Vibrational levels v = 0 to 8 of ¹¹⁸Sn¹²⁷I

The ²Π state of ¹¹⁸Sn¹²⁷I, not rotating and with electron spin ignored, is modelled in cm⁻¹ on the whole line by

H = −0.3972 d²/dx² + V, V = 23930y² − 700y³ + 1600y⁴ + 1200y⁵ + 1600y⁶, y = 1 − e⁻ˣ < 1.

Here x = 1.2(r − 2.727) for a bond length r in Å, and the reduced mass 61.119 u gives the kinetic coefficient K = 0.3972. V was fitted to CCSD(T)/def2-TZVPP energies from 2.52 to 3.09 Å (rms error 0.1 cm⁻¹ about its unrounded minimum) and made to keep a single well outside that range; the rounded numbers define H.

Enclose the eigenvalues E₀ < … < E₈. Could a single Morse curve have these 9 levels? All claims are about this model, not about experiment.

Bounds, including derived ones and any figure marked "at least", are rounded outwards (lower ones down, upper ones up). Unless stated otherwise, widths and differences come from the printed numbers.

A lower bound on E₈ from a trial function needs one on E₉ first. The Morse curve M = 24000(y − 0.0005)² − 3 lies under V, since V − M ≈ 2.994 + 24y − 70y² − 700y³ + 1600y⁴ + 1200y⁵ + 1600y⁶ is never negative for y ≤ 1 (Sturm's theorem). Its levels, 195.1745(v + ½) − 0.3972(v + ½)² − 3, are lower bounds by the min–max principle: E₀ ≥ 94.4, E₁ ≥ 288.8, E₂ ≥ 482.4, E₃ ≥ 675.2, E₄ ≥ 867.2, E₅ ≥ 1058.4, E₆ ≥ 1248.8, E₇ ≥ 1438.4, E₈ ≥ 1627.2 and E₉ ≥ 1815.3.

As trial functions take φ_v = exp(−(245.36 − v)x − 246e⁻ˣ) L_v^(490.72 − 2v)(492e⁻ˣ), with L a Laguerre polynomial. They are the eigenfunctions of a Morse curve close to 24037(y − 0.000569)², and their mean energies ε and variances σ² are rational. Kato's inequalities, ε − σ²/(β − ε) ≤ E_v ≤ ε + σ²/(ε − α) for E_(v−1) ≤ α < ε < β ≤ E_(v+1), pass each level's best bound so far to its neighbour. Going down, the first step is 1630.55865 − 5.1482/(1815.3 − 1630.55865) for E₈. Going up from E₀ ≤ 97.4169, the first step is 291.65140 + 2.6837/194.2345 for E₁.

v | ε | σ² | lower | upper
0 | 97.41681 | 1.158 | 97.4108 | 97.4169
1 | 291.65140 | 2.6837 | 291.6375 | 291.6653
2 | 485.14039 | 3.1597 | 485.1239 | 485.1568
3 | 677.88637 | 3.0146 | 677.8706 | 677.9021
4 | 869.89187 | 2.6310 | 869.8781 | 869.9056
5 | 1061.15940 | 2.3530 | 1061.1470 | 1061.1718
6 | 1251.69142 | 2.4922 | 1251.6782 | 1251.7045
7 | 1441.49037 | 3.3349 | 1441.4727 | 1441.5080
8 | 1630.55865 | 5.1482 | 1630.5307 | 1630.5859

Lehmann's method uses all functions at once: if (H − λ)(H − 1815.3) is negative on a j-dimensional space, at least j levels lie between λ and 1815.3, and as at most 9 lie below that, E_(9−j) > λ. Take exp(−(237.36 + k)x − 246e⁻ˣ) for k = 0, …, N − 1, which span φ₀ to φ₈ at N = 9. With Ritz values from above, the widths for some of the levels, in parts per million of the fundamental (194.2 cm⁻¹), are as follows. The first row is the table above, and the others are taken before rounding. Only the first row's time includes optimizing the exponents.

functions | E₀ | E₁ | E₄ | E₆ | E₇ | E₈ | time
one each | 31 | 140 | 140 | 140 | 180 | 280 | 1.0 s
N = 9 | <0.001 | <0.001 | 0.22 | 14 | 33 | 110 | 10 ms
N = 13 | <0.001 | <0.001 | <0.001 | <0.001 | <0.001 | 0.84 | 20 ms
N = 17 | <0.001 | <0.001 | <0.001 | <0.001 | <0.001 | <0.001 | 90 ms

For v = 3, 4 and 5, ε is provably below E_v (by up to 0.0012), so the mean alone would have been a false upper bound. The best of these enclosures for ¹¹⁸Sn¹²⁷I, rounded outwards, are:

v | E_v | E_v − 2E_(v−1) + E_(v−2)
0 | [97.41117, 97.41118] | –
1 | [291.64907, 291.64908] | –
2 | [485.14024, 485.14025] | [−0.74675, −0.74671]
3 | [677.88735, 677.88736] | [−0.74408, −0.74404]
4 | [869.89306, 869.89307] | [−0.74142, −0.74138]
5 | [1061.15994, 1061.15995] | [−0.73885, −0.73881]
6 | [1251.69053, 1251.69054] | [−0.73631, −0.73627]
7 | [1441.48732, 1441.48733] | [−0.73382, −0.73378]
8 | [1630.55274, 1630.55275] | [−0.73139, −0.73135]

A Morse spectrum has equal second differences, so these levels are not one. Extrapolating it from the lowest three gives 28E₂ − 48E₁ + 21E₀ for v = 8. That lies in [1630.40545, 1630.40642], and is too low by at least 0.14 cm⁻¹.

Gaps and ratios use the printed bounds unless stated. Intermediate decimals and uncertified values are each rounded from full precision.